N-representability conditions along a potential curve: starting from 5 electrons in 4 orbitals of VF₂O₂²⁻ with its V–O5 bond stretched to 2.55 Å

We compare three geometries.
A. VF₂O₂²⁻, tetrahedral at the metal, with its V–O5 bond stretched from 1.66 to 2.55 Å.
B. VF₂O₂²⁻, tetrahedral at the metal, with its V–O5 bond stretched from 1.66 to 3.05 Å.
C. VF₂O₂²⁻, tetrahedral at the metal, with its V–O5 bond stretched from 1.66 to 3.65 Å.

We keep 5 electrons in 4 atom-centred combinations of ROHF/def2-SVP orbitals of the doublet, and freeze the other 54. They are 1 = sd(V→O5), 2 = p(O5→V), 3 = pz(O5), 4 = d(V).

H = Σ h_pq E_pq + ½ Σ (pq|rs)(E_pq E_rs − δ_qr E_ps), where E_pq = a_p†a_q + b_p†b_q, and a and b annihilate up and down electrons. Our bounds are for this finite model, defined by these rounded integrals, with h_pq = h_qp, (pq|rs) = (qp|rs) = (rs|pq) and all others zero. All energies are in millihartree. H leaves out the nuclear repulsion and the frozen electrons' energy, which change with the geometry, so only the gaps can be compared between geometries. Each integral is given at A/B/C.
h11 = −1268/−1156/−1039, h22 = −1797/−1644/−1561, h33 = −1774/−1667/−1596, h44 = −1334/−1282/−1225, h12 = −91/−43/−13, h14 = 57/59/66, h24 = −3/−11/−10
(11|11) = 530/461/406, (11|22) = 263/222/182, (11|33) = 233/201/168, (11|44) = 579/528/487, (22|22) = 679/676/689, (22|33) = 630/643/656, (22|44) = 230/191/159, (33|33) = 730/760/773, (33|44) = 204/170/143, (44|44) = 772/767/764
(12|12) = 11/7/4, (13|13) = 2/1/0, (14|14) = 23/20/19, (23|23) = 36/35/36, (24|24) = 1/1/1
(11|12) = 3/5/3, (11|14) = −23/−23/−24, (11|24) = 7/7/5, (22|12) = 1/−14/−21, (22|14) = −1/1/1, (22|24) = −6/−4/−4, (33|12) = −2/−14/−20, (33|14) = 0/2/2, (33|24) = −4/−3/−3, (44|12) = −8/−5/−4, (44|14) = −31/−37/−43, (44|24) = 12/11/8
(12|14) = 1/1/1, (12|24) = 1/1/0, (13|23) = 0/−1/−2, (14|24) = −2/−2/−1

We want one set of conditions that bounds the energy E of the lowest doublet well at all three geometries. Which are needed where? The variational 2-RDM (two-electron reduced density matrix) lower bound, or bootstrap, is a semidefinite program. Its unknowns are the one- and two-body moments (expectation values), and it minimizes ⟨H⟩ under conditions that the true state meets. The moments that it finds, the minimizer, need not be those of any state. They can be taken real, and averaged over spin rotations and the changes of orbitals' signs that leave H unchanged. For an open shell, averaging over rotations makes the program smaller but the bound weaker. We start with the sum rules ⟨N⟩ = 5, ⟨E_pq N⟩ = 5⟨E_pq⟩ and ⟨S²⟩ = ¾, and with ⟨O†O⟩ ≥ 0 for every O that removes two electrons (the P condition), adds two (Q) or moves one (G). At each step we try further conditions, going on to larger ones, up to a limit, if none gains much. We shortlist them by their results, and from that list keep the cheapest that lowers the largest gap at least three quarters as much as the best.

For orbital 1, say, α1 = a1†a1, β1 = b1†b1, α1′ = 1 − α1, n1 = E11, m1 = 2 − n1, q1 = n1 − 1, S1 is its spin, and z1 and s1 project on zero and single occupation. Numbers are computed in floating point unless they are called proved. Proved bounds are rounded outwards. Unproved energies and gains can be off by 1 in their last digit, as we round them so that they add up. Working uses the printed numbers, an expectation value given without working uses the unrounded moments, and a 0 may be a small number rounded.

The upper bounds come from trial states. Their main configurations are given as the number of electrons in each orbital, with their weights rounded down.
At A, the lowest doublet eigenvector is at −4150.009, with 1121 80.6%, 0221 10.1%, 2021 6.9%, 0122 0.91%, 2120 0.84%, 1220 0.35%.
At B, the lowest doublet eigenvector is at −3798.360, with 1121 81.3%, 2021 10.7%, 0221 3.9%, 0122 2.3%, 2120 1.0%, 1220 0.16%.
At C, the lowest doublet eigenvector is at −3594.829, with 1211 53.0%, 0212 27.5%, 2111 12.8%, 1112 3.6%, 2210 2.8%.

Step 1. P, Q and G leave gaps of 2.370, 15.548 and 26.150.

We look at A. We show a few of the moments, rounded, in units of 10⁻⁴. We mostly pick ones that differ a lot from the trial state's, or that a test below depends on.
moment | meaning | trial state | minimizer
m3 | holes in pz(O5) | 8 | 180
q2 | excess electrons in p(O5→V) | 352 | 492
S1·S2 | spin correlation of sd(V→O5) and p(O5→V) | −5923 | −5987
S1·S4 | spin correlation of sd(V→O5) and d(V) | 794 | 1467
S2·S4 | spin correlation of p(O5→V) and d(V) | −917 | −1485
E42 | an electron from p(O5→V) to d(V) | 159 | 84
E41² | a pair from sd(V→O5) to d(V) | 176 | 19
Against the trial state, the minimizer changes the terms of H that move no electrons by −4.95. Among the others, it saves most on moving a pair from sd(V→O5) to d(V) (−0.36), then an electron from p(O5→V) to d(V) (−0.16), then a pair from pz(O5) to p(O5→V) (−0.11).

To find the numbered tests, we scan thousands of simple inequalities at the minimizer, and pick a few that it breaks, favouring short ones with a large estimated gain. For contrast, we sometimes add one that it meets.

(1) X = m3 − q4, or 3 less the electrons in pz(O5) and d(V), takes integer values, so X² ≥ X.
⟨X⟩ = ⟨m3 − q4⟩ = 180 − 55 = 125
⟨X²⟩ = ⟨1 + m3 + 2 z3 − s4 − 2 m3q4⟩ = 10000 + 180 + 2(7) − 9732 − 2(108) = 246
⟨½X(X − 1)⟩ = ½(246) − ½(125) = 60.5, so it holds. The trial state gives 105.

(2) W = 5 S1·S2 − 3 S1·S4 vanishes unless sd(V→O5) has an unpaired electron. If only orbital 2 has one too, W ≥ −15/4, and if only 4 has, W ≥ −¾. If both have, W is ½ in the quartet and −4 or 3 in the doublets. So W ≥ −4 s1.
⟨4 s1 + 5 S1·S2 − 3 S1·S4⟩ = 4(8086) + 5(−5987) − 3(1467) = −1992, which is impossible. The trial state gives 429. Mixing in 1992/2421 ≈ 82% of the trial state would repair it, so alone it can close at most that much of the gap.

We look at B. The unit is now 10⁻³.
moment | meaning | trial state | minimizer
m3 | holes in pz(O5) | 3 | 617
q2 | excess electrons in p(O5→V) | −66 | 413
q4 | excess electrons in d(V) | 13 | 169
S3·S4 | spin correlation of pz(O5) and d(V) | 0 | −317
E21² | a pair from sd(V→O5) to p(O5→V) | 131 | 1
Against the trial state, the minimizer changes the terms of H that move no electrons by −42.98. Among the others, it saves most on moving a pair from sd(V→O5) to p(O5→V) (−0.91), then a pair from sd(V→O5) to d(V) (−0.52), then an electron from p(O5→V) to d(V) (−0.49).

(3) An odd number of electrons in sd(V→O5) and p(O5→V) leaves a net spin. With Y = q1 + q2 + 2 q4 − 1 and T = S1 + S2, Y + 2Tz is odd, so its square is at least 1, and averaging over rotations gives 3Y² + 4T² ≥ 3.
⟨Y²⟩ = ⟨7 − 2 q1 − 2 q2 − 4 q4 − s1 − s2 − 4 s4 + 2 q1q2 + 4 q1q4 + 4 q2q4⟩ = 7000 − 2(35) − 2(413) − 4(169) − 664 − 549 − 4(822) + 2(−20) + 4(−183) + 4(29) = 271
⟨T²⟩ = ⟨¾ s1 + ¾ s2 + 2 S1·S2⟩ = ¾(664) + ¾(549) + 2(−398) ≈ 114
⟨3Y² + 4T² − 3⟩ = 3(271) + 4(114) − 3000 = −1731, which is impossible. The trial state gives 190.

We look at C.
moment | meaning | trial state | minimizer
z2 | p(O5→V) empty | 0 | 3
m2q3 | holes in p(O5→V) times excess electrons in pz(O5) | 0 | 372
S1·S2 | spin correlation of sd(V→O5) and p(O5→V) | −27 | −393
S1·S4 | spin correlation of sd(V→O5) and d(V) | −345 | 10
E12 | an electron from p(O5→V) to sd(V→O5) | 403 | 409
Against the trial state, the minimizer changes the terms of H that move no electrons by −49.01. Among the others, it saves most on moving an electron from p(O5→V) to sd(V→O5) (−6.72), then a pair from sd(V→O5) to d(V) (−2.79).

(4) X = m2 − q3, or 3 less the electrons in p(O5→V) and pz(O5), takes integer values, so X² ≥ X.
⟨X⟩ = ⟨m2 − q3⟩ = 623 − 300 = 323
⟨X²⟩ = ⟨1 + m2 + 2 z2 − s3 − 2 m2q3⟩ = 1000 + 623 + 2(3) − 700 − 2(372) = 185
⟨½X(X − 1)⟩ = ½(185) − ½(323) = −69, which is impossible. The trial state gives 0.

Erdahl's T1 condition is ⟨O†O + OO†⟩ ≥ 0 for any sum O of products of three annihilators. The three-body terms cancel. T2 is like T1, but for products of a creator followed by two annihilators. Three sets in braces give the orbitals for each of O's three factors. Doublet or quartet limits O to that spin. We can ask that a few orbitals have a positive reduced density matrix, with only the electron numbers and spins that the other orbitals can complete. Its higher moments are new unknowns, shared with any other condition on those orbitals.
A condition's cost is its number of Lagrange multipliers: one for an equation or inequality, and r(r + 1)/2 for each spin block with r rows, which makes 424 for P, Q and G. Its gain is the rise in the bound when we add it and solve again.
To search for good orbitals for a type of condition, we estimate the gains of many choices at one geometry, solve with up to three of the most promising, and list the best at that geometry. Other candidates may just take the orbitals of a numbered test. In all we solve with 14 conditions, and list 10.
condition | cost | gain at A | gain at B | gain at C | largest gap
(2) alone | 1 | 0.849 | 0.000 | 0.000 | 26.150
(3) alone | 1 | 0.000 | 3.102 | 1.317 | 24.833
(4) for every choice of orbitals | 6 | 0.000 | 1.593 | 12.651 | 13.955
doublet T2 on {1}†{3}{1,2} | 10 | 0.000 | 0.370 | 0.044 | 26.106
quartet T1 | 10 | 0.000 | 0.000 | 0.000 | 26.150
(3) for every choice of orbitals | 12 | 0.000 | 3.102 | 1.317 | 24.833
T2 on {1}†{3}{1,2} | 13 | 0.000 | 0.370 | 0.044 | 26.106
density matrix of {3,4} | 14 | 0.000 | 0.000 | 0.000 | 26.150
(2) for every choice of orbitals | 24 | 0.849 | 0.000 | 0.000 | 26.150
doublet T2 on {1,2,4}†{2}{1,2} | 45 | 1.128 | 0.000 | 0.000 | 26.150
We keep (4) for every choice of orbitals, and the gaps become 2.370, 13.955 and 13.499.

Step 2. The largest gap is at B.
moment | meaning | trial state | minimizer
m3 | holes in pz(O5) | 3 | 557
s2 | p(O5→V) singly occupied | 848 | 555
q1q4 | excess electrons in sd(V→O5) times excess electrons in d(V) | −35 | −169
S3·S4 | spin correlation of pz(O5) and d(V) | 0 | −297
E21² | a pair from sd(V→O5) to p(O5→V) | 131 | 37

(5) This tests the amplitude for moving two electrons from sd(V→O5) to p(O5→V) and d(V) with the T2 operators u = b2†a1a2, v = b1†a2a4 and w = b4†a1a4, writing (u,v) for ⟨u†v + vu†⟩.
(u,u) = ⟨α1α2β2′ + α1′α2′β2⟩ = ⟨½ s2 + ⅔ S1·S2⟩ = ½(555) + ⅔(−406) ≈ 6.8
(v,v) = ⟨β1′α2α4 + β1α2′α4′⟩ = ⟨¼ − ¼ q1q2 − ¼ q1q4 + ¼ q2q4 + ⅓ S1·S2 + ⅓ S1·S4 + ⅓ S2·S4⟩ = 250 − ¼(−43) − ¼(−169) + ¼(21) + ⅓(−406) + ⅓(93) + ⅓(−124) ≈ 163
(w,w) = ⟨α1α4β4′ + α1′α4′β4⟩ = ⟨½ s4 + ⅔ S1·S4⟩ = ½(850) + ⅔(93) = 487
(u,v) = ⟨a4†b2†b1a1⟩ = ⟨½ E21E41⟩ = ½(−114) = −57
(u,w) = ⟨−a2†b4†b2a4⟩ = ⟨⅔ S2·S4⟩ = ⅔(−124) ≈ −83
(v,w) = ⟨−a2†b4†b1a1⟩ = ⟨−½ E21E41⟩ = −½(−114) = 57
For O = 9u + 2v + w, (O,O) = 81(6.8) + 4(163) + 487 + 36(−57) + 18(−83) + 4(57) ≈ −1628, which is impossible. The trial state gives 718. So alone it can close at most 1628/2346 ≈ 69% of the gap.

(6) X = q1 + 2 q4 takes integer values, so X² ≥ X.
⟨X⟩ = ⟨q1 + 2 q4⟩ = 17 + 2(142) = 301
⟨X²⟩ = ⟨5 − s1 − 4 s4 + 4 q1q4⟩ = 5000 − 654 − 4(850) + 4(−169) = 270
⟨½X(X − 1)⟩ = ½(270) − ½(301) = −15.5, which is impossible. The trial state gives 57. So alone it can close at most 15.5/72.5 ≈ 21% of the gap.

Braces limit O to some orbitals.
We solve with 15 conditions, and list 9.
condition | cost | gain at A | gain at B | gain at C | largest gap
(5) alone | 1 | 1.271 | 0.451 | 0.058 | 13.504
(6) alone | 1 | 0.000 | 0.301 | 0.356 | 13.654
quartet T1 | 10 | 0.000 | 0.000 | 0.000 | 13.955
doublet T2 on {2,4}†{1}{3} | 10 | 0.000 | 0.008 | 0.000 | 13.947
quartet T2 on {1,2}†{1,4}{2,4} | 21 | 0.401 | 0.767 | 0.535 | 13.188
(5) for every choice of orbitals | 24 | 1.271 | 0.451 | 0.058 | 13.504
T1 on {1,2,4} | 37 | 1.728 | 3.631 | 5.886 | 10.324
T2 on {1,2}†{3}{1,2} | 46 | 0.000 | 0.700 | 0.509 | 13.255
T2 on {1,2}†{1,4}{2,4} | 126 | 1.596 | 1.282 | 0.699 | 12.800
We keep T1 on {1,2,4}, and the gaps become 0.642, 10.324 and 7.613.

Step 3. The largest gap is at B. The unit is now 10⁻⁴.
moment | meaning | trial state | minimizer
m3 | holes in pz(O5) | 29 | 4099
s2 | p(O5→V) singly occupied | 8478 | 6094
q2m3 | excess electrons in p(O5→V) times holes in pz(O5) | 29 | 3285
S3·S4 | spin correlation of pz(O5) and d(V) | 0 | −2520
E21² | a pair from sd(V→O5) to p(O5→V) | 1313 | 267

(7) An odd number of electrons in sd(V→O5), p(O5→V), pz(O5) and d(V) leaves a net spin. With Y = q1 + q2 − m3 + q4 and T = S1 + S2 − S3 − S4, Y + 2Tz is odd, so 3Y² + 4T² ≥ 3.
⟨Y²⟩ = ⟨3 + m3 − s1 − s2 + 2 z3 − s4 + 2 q1q2 − 2 q1m3 + 2 q1q4 − 2 q2m3 + 2 q2q4 − 2 m3q4⟩ = 0
⟨T²⟩ = ⟨¾ s1 + ¾ s2 + ¾ s3 + ¾ s4 + 2 S1·S2 − 2 S1·S3 − 2 S1·S4 − 2 S2·S3 − 2 S2·S4 + 2 S3·S4⟩ = 5645
⟨3Y² + 4T² − 3⟩ = 3(0) + 4(5645) − 30000 = −7420, which is impossible. The trial state gives 828.

(8) This tests the amplitude for moving an electron from sd(V→O5) to p(O5→V) with the T2 operators u = b2†a1a2, v = b1†a1a2 and w = b4†a1a4.
(u,u) = ⟨α1α2β2′ + α1′α2′β2⟩ = ⟨½ s2 + ⅔ S1·S2⟩ = ½(6094) + ⅔(−4203) = 245
(v,v) = ⟨α1β1′α2 + α1′β1α2′⟩ = ⟨½ s1 + ⅔ S1·S2⟩ = ½(7640) + ⅔(−4203) = 1018
(w,w) = ⟨α1α4β4′ + α1′α4′β4⟩ = ⟨½ s4 + ⅔ S1·S4⟩ = ½(8892) + ⅔(885) = 5036
(u,v) = ⟨b2†b1 − b2†b1α1 − b2†b1α2⟩ = ⟨−½ E21n2 + ½ E21m1⟩ = −½(3788) + ½(2406) = −691
(u,w) = ⟨−a2†b4†b2a4⟩ = ⟨⅔ S2·S4⟩ = ⅔(−1191) = −794
(v,w) = ⟨−a2†b4†b1a4⟩ = ⟨−⅙ E21 − ⅙ E21q4 − ⅓ E41E24⟩ = −⅙(5732) − ⅙(327) − ⅓(−2856) ≈ −58
For O = 9u + 5v + w, (O,O) = 81(245) + 25(1018) + 5036 + 90(−691) + 18(−794) + 10(−58) = −26731, which is impossible. The trial state gives 16537. So alone it can close at most 26731/43268 ≈ 62% of the gap.

T2′ extends T2 by letting each of its two squares add its own single annihilators, on any of the same orbitals, to O.
We solve with 14 conditions, and list 10.
condition | cost | gain at A | gain at B | gain at C | largest gap
(8) alone | 1 | 0.000 | 0.802 | 0.486 | 9.522
(7) for every choice of orbitals | 3 | 0.000 | 0.080 | 0.000 | 10.244
quartet T2 on {1,2} | 3 | 0.000 | 0.431 | 0.356 | 9.893
(8) with any coefficients | 6 | 0.001 | 0.816 | 0.494 | 9.508
T2 on {1,2}†{1}{2} | 13 | 0.000 | 0.431 | 0.356 | 9.893
doublet T2 on {1,2}†{3}{1,2} | 36 | 0.000 | 0.029 | 0.000 | 10.295
density matrix of {1,2,4} | 69 | 0.641 | 10.322 | 7.208 | 0.405
density matrices of {1,2,3}, {1,2,4} and {1,3,4} | 207 | 0.642 | 10.324 | 7.523 | 0.090
all of T1 | 220 | 0.101 | 0.106 | 0.053 | 10.218
T2′ on {1,2}†{1,2}{1,4} | 231 | 0.249 | 0.825 | 0.684 | 9.499
We keep the density matrix of {1,2,4}, and the gaps become 0.001, 0.002 and 0.405.

The non-parallelity error, the largest gap less the smallest, has gone from 23.780 to 0.404. For comparison, P, Q and G would leave 0.541, 12.043 and 24.333 with all of T1 at a cost of 220, or 0.011, 10.345 and 22.564 with all of T2′ at a cost of 2928.

For the member of the multiplet with Sz = S, which S₊ annihilates, instead of the average over rotations, P, Q and G alone would cost 1156 and leave an energy gap of 0.013 at A, 8.950 at B and 22.308 at C.

For the conditions that we kept, the Lagrange multipliers write H as a constant plus terms with nonnegative expectation values (a sum-of-squares certificate, too long to print). Rounding them and the trial states, checking in exact arithmetic and rounding the result outwards proves −4150.010 ≤ E(A) ≤ −4150.009, −3798.362 ≤ E(B) ≤ −3798.359 and −3595.234 ≤ E(C) ≤ −3594.828.
Evaluating the certificate in the trial state shows where the remaining gap at C is, rounded so as to add up: 0.089 in Q, 0.304 in G and 0.012 in the density matrix of {1,2,4}. The other conditions have under 0.001 each.